Stability against breakup of charges (−2, +2, −1, −2, +3) of masses (3, 2, 1.5, 1.5, 1)

Five point charges move in continuous three-dimensional space, with H = Σ pᵢ²/2mᵢ + Σᵢ<ⱼ qᵢqⱼ/rᵢⱼ and ħ = 1. Particles 1 to 5 have charges −2, +2, −1, −2, +3 and masses 3, 2, 1.5, 1.5, 1. E is the bottom of the spectrum, at zero total momentum. Labels such as 12 name groups of particles. Is there a bound state, and by how much?

All bounds are rounded outwards (lower ones down, upper ones up), with T rounded up. Percentages come from the printed numbers and, except the first trial function's, are rounded down.

By the HVZ theorem the continuum starts at the lowest breakup into two fragments. A trial energy proves binding only against lower bounds on those. A fragment with no attraction counts as 0, and a pair with attraction −g/r and ν = 1/mᵢ + 1/mⱼ has −g²/(2ν). Triples are bounded below by a verified local energy (Barta) or by their pairs, and quadruples by a splitting into triples. Upper bounds come from Gaussians or from their own breakups. Rounded outwards:
12: g = 4, ν = 5/6, energy −9.6
15: g = 6, ν = 4/3, energy −13.5
23: g = 2, ν = 7/6, energy [−1.7143, −1.7142]
24: g = 4, ν = 7/6, energy [−6.8572, −6.8571]
35: g = 3, ν = 5/3, energy −2.7
45: g = 6, ν = 5/3, energy −10.8
123: [−9.6129, −9.6000], not shown to be below its pair 12
124: [−9.6160, −9.6000], not shown to be below its pair 12
125: [−13.5312, −13.5000], not shown to be below its pair 15
135: [−14.0740, −14.0471], at least 4.0% below its pair 15
145: [−16.4602, −16.4187], at least 21% below its pair 15
234: [−6.8681, −6.8571], not shown to be below its pair 24
235: [−2.7055, −2.7000], not shown to be below its pair 35
245: [−10.8135, −10.8000], not shown to be below its pair 45
345: [−11.3484, −11.3261], at least 4.8% below its pair 45
1234: [−9.6379, −9.6000]
1235: [−15.6199, −15.2142]
1245: [−24.0344, −21.2174]
1345: [−16.6352, −16.4187]
2345: [−12.7033, −12.5142]

The breakups are:
fragments | their charges | energy
1245 + 3 | +1, −1 | [−24.0344, −21.2174]
345 + 12 | 0, 0 | [−20.9484, −20.9261]
135 + 24 | 0, 0 | [−20.9312, −20.9042]
123 + 45 | −1, +1 | [−20.4129, −20.4000]
234 + 15 | −1, +1 | [−20.3681, −20.3571]
145 + 23 | −1, +1 | [−18.1745, −18.1329]
1345 + 2 | −2, +2 | [−16.6352, −16.4187]
1235 + 4 | +2, −2 | [−15.6199, −15.2142]
125 + 34 | +3, −3 | [−13.5312, −13.5000]
2345 + 1 | +2, −2 | [−12.7033, −12.5142]
124 + 35 | −2, +2 | [−12.3160, −12.3000]
245 + 13 | +3, −3 | [−10.8135, −10.8000]
1234 + 5 | −3, +3 | [−9.6379, −9.6000]
235 + 14 | +4, −4 | [−2.7055, −2.7000]
134 + 25 | −5, +5 | 0
The lowest is 1245 + 3. If the lowest breakup has oppositely charged fragments, their 1/r tail binds them. So it's enough to get below the breakups whose fragments aren't oppositely charged, which lie at or above −20.9484 (345 + 12). The fragments 1245 + 3 already do, so the system is bound whatever a trial function gives.

A first trial function is exp(−Σ aᵢⱼrᵢⱼ²), with a₁₂ = 6.5, a₁₅ = 0.039, a₂₃ = 0.020, a₂₄ = 0.022, a₃₅ = 0.11, a₄₅ = 3.6 and the rest zero. Its kinetic energy is (3/2)Σaν ≈ (3/2)(6.5 × 5/6 + 0.039 × 4/3 + 0.020 × 7/6 + 0.022 × 7/6 + 0.11 × 5/3 + 3.6 × 5/3) ≈ 17.55. Each ⟨1/r⟩ is √(8/(πΩ)), where Ω is the pair's resistance in a network of conductances aᵢⱼ: Ω₁₂ = 0.1534, Ω₁₃ = 16.95, Ω₁₄ = 13.01, Ω₁₅ = 12.89, Ω₂₃ = 16.92, Ω₂₄ = 13.01, Ω₂₅ = 12.89, Ω₃₄ = 8.250, Ω₃₅ = 7.997, Ω₄₅ = 0.2766. The potential energy is −4 × 4.074 + 2 × 0.3876 + 4 × 0.4424 − 6 × 0.4445 − 2 × 0.3879 − 4 × 0.4424 + 6 × 0.4445 + 2 × 0.5556 − 3 × 0.5643 − 6 × 3.034 ≈ −35.08. The total, about −17.53, is 27% short of −24.0344.

Sums of such Gaussians, with every aᵢⱼ locally optimized as a random search adds terms, under a growing cap on their widths, give in ball arithmetic the upper bounds U. Margins are relative, and rounded down.
Gaussians | U | margin below −24.0344 | below −21.2174 (no proof) | seconds
1 | −17.69 | −26.4% | −16.7% | 0.1
4 | −20.35 | −15.4% | −4.09% | 0.4
12 | −20.82 | −13.4% | −1.88% | 1.2
35 | −20.9159 | −13.0% | −1.43% | 2.8
100 | −20.9257 | −13.0% | −1.38% | 7.5
300 | −21.8829 | −8.96% | 3.13% | 34

The system is bound, as argued above. But U doesn't get below −24.0344, so no least binding energy is proved. A separate splitting of H into triples gives E ≥ −26.801, so the binding energy is at most 5.59.

In the last trial state (⟨1/r⟩ is rounded so as to raise the energy, and ⟨r⟩ is uncertified):
pairs | qᵢqⱼ | ⟨1/r⟩ | ⟨r⟩ | ⟨r⟩ of the pair alone
12 | −4 | 3.2816 | 0.505 | 0.313
13 | +2 | 1.1209 | 1.23 | –
14 | +4 | 1.9939 | 0.658 | –
15 | −6 | 3.3904 | 0.487 | 0.333
23 | −2 | 1.1695 | 1.23 | 0.875
24 | −4 | 2.5909 | 0.587 | 0.438
25 | +6 | 1.7994 | 0.716 | –
34 | +2 | 1.0633 | 1.27 | –
35 | −3 | 1.1827 | 1.23 | 0.833
45 | −6 | 2.8642 | 0.545 | 0.417
Its potential energy is thus V ≤ −43.764, and its kinetic energy is found to be T ≤ 11.373/m₁ + 8.0699/m₂ + 0.84893/m₃ + 6.6040/m₄ + 9.0886/m₅. For other masses the same state, best dilated, gives E ≤ −V²/(4T). That proves binding if it's below each breakup whose fragments don't have opposite charges, since a 1/r tail binds any that do. For a fragment of three or more, lighter particles keep the lower bound, and ones f times as heavy at worst multiply it by f. For example:
change | T | E ≤ | those breakups ≥ | verdict
m₁ × 0.8 | 22.831 | −20.972 | −20.932 (135 + 24) | bound
m₁ × 1.25 | 21.125 | −22.666 | −24.450 (135 + 24) | undecided
m₂ × 0.8 | 22.892 | −20.916 | −20.268 (135 + 24) | bound
m₂ × 1.25 | 21.077 | −22.717 | −22.258 (12 + 345) | bound
m₃ × 0.8 | 22.025 | −21.739 | −20.949 (12 + 345) | bound
m₃ × 1.25 | 21.770 | −21.994 | −24.450 (135 + 24) | undecided
m₄ × 0.8 | 22.984 | −20.832 | −20.949 (12 + 345) | undecided
m₄ × 1.25 | 21.003 | −22.797 | −23.786 (12 + 345) | undecided
m₅ × 0.8 | 24.156 | −19.822 | −20.949 (12 + 345) | undecided
m₅ × 1.25 | 20.066 | −23.862 | −24.450 (135 + 24) | undecided